A one-dimensional complex A₂B₂ with contact forces

The real line holds two bosons A of mass 5 and charge −1 and two bosons B of mass 3 and charge 1. H = Σpᵢ²/2mᵢ + Σgᵢⱼδ(xᵢ − xⱼ) over six pairs (ħ = 1), with the charges' products g(AA) = 1, g(AB) = −1 and g(BB) = 1. Is A₂B₂ stable, and where is the bottom E of its spectrum?

Decimal bounds, including those on the margin of stability, are rounded outwards (lower ones down, upper ones up). Percentages come from the printed bounds.

A pair of reduced mass μ has the cusp exp(−κ|x|), with κ = −μg: κ(AA) = −1 × 5/2 = −5/2, κ(AB) = 1 × 15/8 = 15/8 and κ(BB) = −1 × 3/2 = −3/2. So AB is bound at −½ × 15/8 × 1 = −15/16.

Hall–Post: the internal kinetic energy is the sum of the pairs' relative ones with weights (mᵢ + mⱼ)/16, and each weight divides that pair's energy. Dropping the AA and BB repulsion leaves E ≥ −4 × (15/16)/(1/2) = −15/2 = −7.5000.

Barta: E is at least the least Hψ/ψ of any positive ψ. The product ψ of the six cusps cancels every δ, and decays in each gap at the rate a = Σκ of the pairs spanning it. With vᵢ = −∂ᵢ ln ψ/mᵢ, the four orderings up to reflection have
ordering | a | v | Hψ/ψ = −Σ½mv²
AABB | 5/4, 15/2, 9/4 | −1/4, −5/4, 7/4, 3/4 | −5/32 − 125/32 − 147/32 − 27/32 = −19/2
ABAB | 5/4, −1/4, 9/4 | −1/4, 1/2, −1/2, 3/4 | −5/32 − 3/8 − 5/8 − 27/32 = −2
ABBA | 5/4, −1/4, 5/4 | −1/4, 1/2, −1/2, 1/4 | −5/32 − 3/8 − 3/8 − 5/32 = −17/16
BAAB | 9/4, −1/4, 9/4 | −3/4, 1/2, −1/2, 3/4 | −27/32 − 5/8 − 5/8 − 27/32 = −47/16
The least value, in AABB, proves E ≥ −19/2 = −9.5000. The rate between AB and AB is −1/4, so ψ is not normalizable and is no trial state.

The v need not be a gradient. Squaring ∂ᵢ + mᵢvᵢ proves E ≥ −max Σ½mv² whenever the separation speeds of two neighbours, before and after their exchange, add up to at least −2g: −2 for AA, 2 for AB and −2 for BB. The optimum rounds to this, with v reversed and negated in mirror images.
ordering | v | Σ½mv²
AABB | 0, −0.71, 1.08, 0.08 | 3.01945
ABAB | −0.76, −0.03, 0.18, 1 | 3.02635
ABBA | −0.68, 0.5, −0.5, 0.68 | 3.062
BAAB | −0.8, 0.47, −0.48, 0.79 | 3.0244
In AABB, for instance, AA has 2 × (−0.71) = −1.42, AB has 1.79 + 0.21 = 2 with ABAB and BB has 2 × (−1) = −2. Hence E ≥ −3.062.

For an upper bound, let the rate in a gap depend freely on the two groups that it separates: a = 2.5 for A–AB₂, 2.5 for B–A₂B, 6.3 for A₂–B₂ and 1.5 for AB–AB.
ordering | probability | v | Σ½mv² | contacts Σga
AABB | 0.1064 | −0.5, −0.76, 19/15, 5/6 | 5.517 | 2.5 − 6.3 + 2.5 = −1.3
ABAB | 0.4468 | −0.5, 1/3, −0.2, 5/6 | 1.933 | −2.5 − 1.5 − 2.5 = −6.5
ABBA | 0.2234 | −0.5, 1/3, −1/3, 0.5 | 1.583 | −2.5 + 1.5 − 2.5 = −3.5
BAAB | 0.2234 | −5/6, 0.2, −0.2, 5/6 | 2.283 | −2.5 + 1.5 − 2.5 = −3.5
The unrounded entries give E ≤ −2.2917, and sums of 3, 8 and 24 such functions, with identical particles told apart and then symmetrized, give −2.3508, −2.4096 and −2.4367 (1.3 s).

Against E ≤ −2.4367, relative gaps are 208% for Hall–Post, 290% for Barta and 24% for the unrounded v, whose bound is −3.0283 (10 ms). Dropping the AA repulsion lowers that to −3.653. Dropping the BB repulsion lowers that to −3.863. Uncertified, the optimum's multipliers (and the trial state) give probability 0.299 (0.453) to ABAB, 0.238 (0.207) to BAAB and 0.133 (0.177) to ABBA, the trial state's three likeliest orderings, while ⟨δ⟩ is under 0.01 (0.55) for AA, 1.60 (1.50) for AB and 0.34 (0.60) for BB.

The same bound on the fragments gives thresholds of −15/8 for AB + AB, at least −1.8262 for B + A₂B, at least −1.5429 for A + AB₂ and 0 for A₂ + B₂. So A₂B₂ is stable, by at least 0.5617 and at most 1.1533, against AB + AB.